Ground-state bootstrap of an anharmonic well in a magnetic field

A spinless particle of unit mass and charge moves in ℝ², with ħ = 1, in a uniform field B = 4 across the plane. H = ½(p − A)² + V, with A = ½B(−y, x) and
  V = 0.1x⁴ + 0.5y² + 0.25y⁴ − 0.25x³.
Bound the ground energy E₀ on both sides.

Bounds, including those on V and trial energies, are rounded outwards (lower ones down, upper ones up). Widths, growth factors and percentages come from the printed numbers, and keep two significant digits.

Expanded,
  H = 0.5p_x² + 0.5p_y² − 2xp_y + 2yp_x + 0.1x⁴ + 0.25y⁴ − 0.25x³ + 2x² + 2.5y².
Means are averaged over the symmetry y → −y with complex conjugation. The equations of motion are
  i[H, x] = p_x + 2y
  i[H, y] = p_y − 2x
  i[H, p_x] = 2p_y − 0.4x³ + 0.75x² − 4x
  i[H, p_y] = −2p_x − y³ − 5y
and stationarity gives
  O = y: ⟨p_y⟩ − 2⟨x⟩ = 0
  O = p_x: 2⟨p_y⟩ − 0.4⟨x³⟩ + 0.75⟨x²⟩ − 4⟨x⟩ = 0
  O = xy: ⟨xp_y⟩ + ⟨yp_x⟩ − 2⟨x²⟩ + 2⟨y²⟩ = 0
  O = xp_x: ⟨p_x²⟩ + 2⟨xp_y⟩ + 2⟨yp_x⟩ − 0.4⟨x⁴⟩ + 0.75⟨x³⟩ − 4⟨x²⟩ = 0
  O = yp_y: ⟨p_y²⟩ − 2⟨xp_y⟩ − 2⟨yp_x⟩ − ⟨y⁴⟩ − 5⟨y²⟩ = 0
No operator lowers the ground energy, so ⟨O†[H, O]⟩ ≥ 0:
  O = x − iy: −⟨xp_y⟩ + ⟨yp_x⟩ + 2⟨x²⟩ + 2⟨y²⟩ + 1 ≥ 0
  O = p_x + ip_y: −2⟨p_x²⟩ − 2⟨p_y²⟩ + 0.4⟨x³p_y⟩ − ⟨y³p_x⟩ − 0.75⟨x²p_y⟩ + 4⟨xp_y⟩ − 5⟨yp_x⟩ + 0.6⟨x²⟩ + 1.5⟨y²⟩ − 0.75⟨x⟩ + 4.5 ≥ 0
  O = p_x − ip_y: 2⟨p_x²⟩ + 2⟨p_y²⟩ − 0.4⟨x³p_y⟩ + ⟨y³p_x⟩ + 0.75⟨x²p_y⟩ − 4⟨xp_y⟩ + 5⟨yp_x⟩ + 0.6⟨x²⟩ + 1.5⟨y²⟩ − 0.75⟨x⟩ + 4.5 ≥ 0
  O = p_x − ix: −⟨p_x²⟩ + 2⟨xp_y⟩ − 2⟨yp_x⟩ − 0.4⟨x⁴⟩ + 0.75⟨x³⟩ − 3.4⟨x²⟩ − 0.75⟨x⟩ + 2.5 ≥ 0
  O = p_y − iy: −⟨p_y²⟩ + 2⟨xp_y⟩ − 2⟨yp_x⟩ − ⟨y⁴⟩ − 3.5⟨y²⟩ + 3 ≥ 0

The lowest Landau level and V ≥ −0.412, which a sum of squares proves, give E₀ ≥ 1.588. With mixed moments, H equals 1.84 + v†Gv, where the positive pivots of G's Gaussian elimination show that it is a sum of squares:
  v = (p_y, ip_x, y², x², iy, x, 1), G = [0.5, −0.4524, 0, 0, −1.137, −1, 0; −0.4524, 0.5, 0, 0.09416, 1, 0.7893, −0.07868; 0, 0, 0.25, 0, 0, 0, −0.04886; 0, 0.09416, 0, 0.1, −0.0297, −0.125, −0.08015; −1.137, 1, 0, −0.0297, 2.59772, 2.31, 0.0248; −1, 0.7893, 0, −0.125, 2.31, 2.1603, 0.09416; 0, −0.07868, −0.04886, −0.08015, 0.0248, 0.09416, 0.0863], pivots ≈ 0.50, 0.091, 0.25, 0.0022, 0.0030, 0.0016, 0.0034
So E₀ ≥ 1.84.

By themselves, squares O†O with O above weight 2 add nothing, since their leading terms can't cancel. They count in the rows that impose both ⟨O†O⟩ ≥ 0 and ⟨O†[H, O]⟩ ≥ 0. The weights are 1 for x and y and 2 for each momentum. The table has the least and greatest ⟨H⟩ that the constraints allow, for all O up to a weight, from exactly checked semidefinite duals. The width between them is relative to E₀ − min V ≈ 2.28.

constraints | free moments | lower | upper | width | seconds
squares only | 16 | 1.845 | none | — | 0.02
both, weight 2 | 13 | 1.845 | 2.10 | 0.11 | 0.05
both, weight 3 | 27 | 1.87185 | 1.888 | 0.0071 | 0.1
both, weight 4 | 43 | 1.8721977 | 1.872246 | 2.1×10⁻⁵ | 0.5
both, weight 5 | 70 | 1.87219880 | 1.87219892 | 5.3×10⁻⁸ | 3

A trial state with 46 oscillator states a mode gives E₀ ≤ 1.87219881. With constraints left out at weight 3, each bound's distance from the opposite end of the best interval, [1.87219880, 1.87219881], grows by the factor in brackets:

restriction | lower | upper
momenta appear in no product | 1.8640 (×24) | 2.09 (×14)
no O above weight 2 mixes variables | 1.87160 (×1.7) | 1.913 (×2.6)
⟨O†[H, O]⟩ ≥ 0 only to weight 2, stationarity kept | 1.845 (×78) | 2.10 (×14)
⟨O†O⟩ only to weight 2 | 1.845 (×78) | 2.09 (×14)

With ⟨H⟩ at most the trial state's energy, the constraints bound other means, beside uncertified values.

mean of | certified at weight 3 | an optimum with squares only
L = xp_y − yp_x | [4.962, 5.012] | 4.99
x² + y² | [2.921, 2.946] | 2.95
x | [1.564, 1.576] | 1.57
x² − y² | [2.548, 2.568] | 2.55
(x² + y²)² | [11.348, 11.444] | 11.25

The trial states (x + iy)ᵐ exp(−(x² + y²)/4v) have energies
  m = 0: 0.25/v + 4.5v + 1.05v² ≤ 2.178 at v = 0.22
  m = 1: 0.5/v − 2 + 9v + 3.15v² ≤ 2.406 at v = 0.22
At B = 0, weight 3 and a trial state put the ground energy in [0.6557, 0.6624], so the diamagnetic shift is in [1.20979, 1.21650]. Keeping the zero-field state adds B²⟨x² + y²⟩/8 ≈ 4.84, which is 300% above the shift's upper bound. In other fields, at weight 3:

B | E₀ | ⟨xp_y − yp_x⟩
2 | [1.060, 1.088] | [1.76, 2.01]
6 | [2.785, 2.798] | [8.12, 8.52]
8 | [3.7383, 3.7475] | [11.67, 12.06]